A moment hierarchy for spins 1 on a truncated pentagonal prism

All 30 sites have spin s = 1. H = Σ J Sᵢ·Sⱼ over 45 bonds:
J = 1 on the path 1–2–…–30, 1–26, 1–27, 2–4, 3–12, 5–7, 6–30, 8–10, 9–18, 11–13, 14–16, 15–24, 17–19, 20–22, 21–29, 23–25, 28–30
It has 2.1×10¹⁴ states and 20 site symmetries. Enclose its ground-state energy E₀.

Bounds are rounded outwards (lower ones down, upper ones up). Gaps and percentages come from the printed bounds.

Luttinger–Tisza. The matrix J has det(x − J) = x⁵(x + 2)⁶(x − 3)(x² − x − 4)(x⁴ − 2x³ − 2x² + 3x + 1)²(x⁴ − 2x³ − 6x² + 7x + 11)². Its lowest eigenvalue is −2 (6-fold), so J + μ ⪰ 0 for μ = 2. Then H + ½Σ μSᵢ² is a sum of squares, and E₀ ≥ −½Σ μ s(s+1) = −½(30×2×2) ≥ −60.000. With s² instead, unentangled states have ⟨H⟩ ≥ −30.000.

Or split H into solvable pieces and their symmetry images, and add up the minima. S(A) sums the spins on the sites A:
  0.5 S₁·S(2,26,27) ≥ −0.5×1×(3 + 1) = −2 [20 images]
  0.5 S₄·S(2,3,5) ≥ −0.5×1×(3 + 1) = −2 [10 images]
Pairs in several pieces get their full J: 2×0.5 = 1 on 1–2, 1–26, 1–27, 4–5 (and pairs equivalent by symmetry). So E₀ ≥ −20×2 − 10×2 = −60.

Singlets on 1–26, 2–4, 3–12, 5–7, 6–30, 8–10, 9–18, 11–13, 14–16, 15–24, 17–19, 20–22, 21–29, 23–25, 27–28 give E₀ ≤ −15×2 = −30.

Matrix-product states of spin 0 keeping 10, 30, 100 and 300 multiplets (78 s) certify E₀ ≤ −39.799, −41.353, −42.207 and −42.281. From below, minimize ⟨H⟩ over moments that obey ⟨O†O⟩ ≥ 0 for O in a growing span of operators, and two commutator conditions that any ground state meets. Quadratics are Sᵢ·Sⱼ, Sᵢ×Sⱼ and the symmetric traceless tensors SᵢᵃSⱼᵇ (also with i = j). Gaps are relative to the best trial energy, −42.281:
  the identity and the 30 spins, which is Luttinger–Tisza with the best μ (30 moments, <0.1 s): E₀ ≥ −60.000, gap 42%
  + quadratics on the 45 bonds (303 moments, 0.2 s): E₀ ≥ −45.507, gap 7.6%
  + quadratics on 105 pairs within distance 2 (995 moments, 1 s): E₀ ≥ −44.840, gap 6.1%
  + ⟨[H, Sᵢ·Sⱼ×Sₖ]⟩ = 0 on connected sites (995 moments, 2 s): no gain at this precision
  + ⟨[O†, [H, O]]⟩ ≥ 0 on bonds (995 moments, 2 s): E₀ ≥ −44.551, gap 5.4%
  + Sᵢ(Sⱼ·Sₖ) and Sᵢ·Sⱼ×Sₖ on connected sites (3994 moments, 31 s): E₀ ≥ −43.221, gap 2.2%
So −1.4407 ≤ E₀/30 ≤ −1.4093. Entanglement gains at least −30 + 42.281 = 12.281, and the enclosure's width, 0.94, is 7.7% of that.

The quadratics gain 15.16 in reaching −44.840. That bound falls to −45.232 (3% of the gain lost) without Sᵢ·Sⱼ, falls to −53.178 (55% of the gain lost) without Sᵢ×Sⱼ and barely changes without the tensors.

Uncertified mean ⟨Sᵢ·Sⱼ⟩ in the last relaxation (trial state in brackets), for 145 of the 435 pairs:
  distance 1: −1.532 (−1.565) on 10 pairs like 1–2, −0.661 (−0.588) on 10 pairs like 1–26, −0.682 (−0.650) on 20 pairs like 1–27, −1.530 (−1.552) on 5 pairs like 4–5
  distance 2: 0.435 (0.410) on 20 pairs like 1–3, 0.453 (0.444) on 20 pairs like 1–4, 0.452 (0.448) on 20 pairs like 1–28
  distance 3: −0.450 (−0.444) on 20 pairs like 1–5
  distance 4: 0.546 (0.376) on 10 pairs like 1–6
  distance 5: 0.140 (0.007) on 10 pairs like 1–8
The pieces' gap of 42% arises as the trial state's unrounded correlations give 0.5 S₁·S(2,26,27) ≈ −1.40 against −2 and 0.5 S₄·S(2,3,5) ≈ −1.43 against −2.

With ⟨H⟩ at most the trial energy, quadratics and commutators certify that in any ground state ⟨Sᵢ·Sⱼ⟩, averaged over the 10 pairs like 1–26, is in [−1.449, 0.284], which leaves its sign open. Likewise S(S+1) ≤ 34.3, so the total spin is at most 5.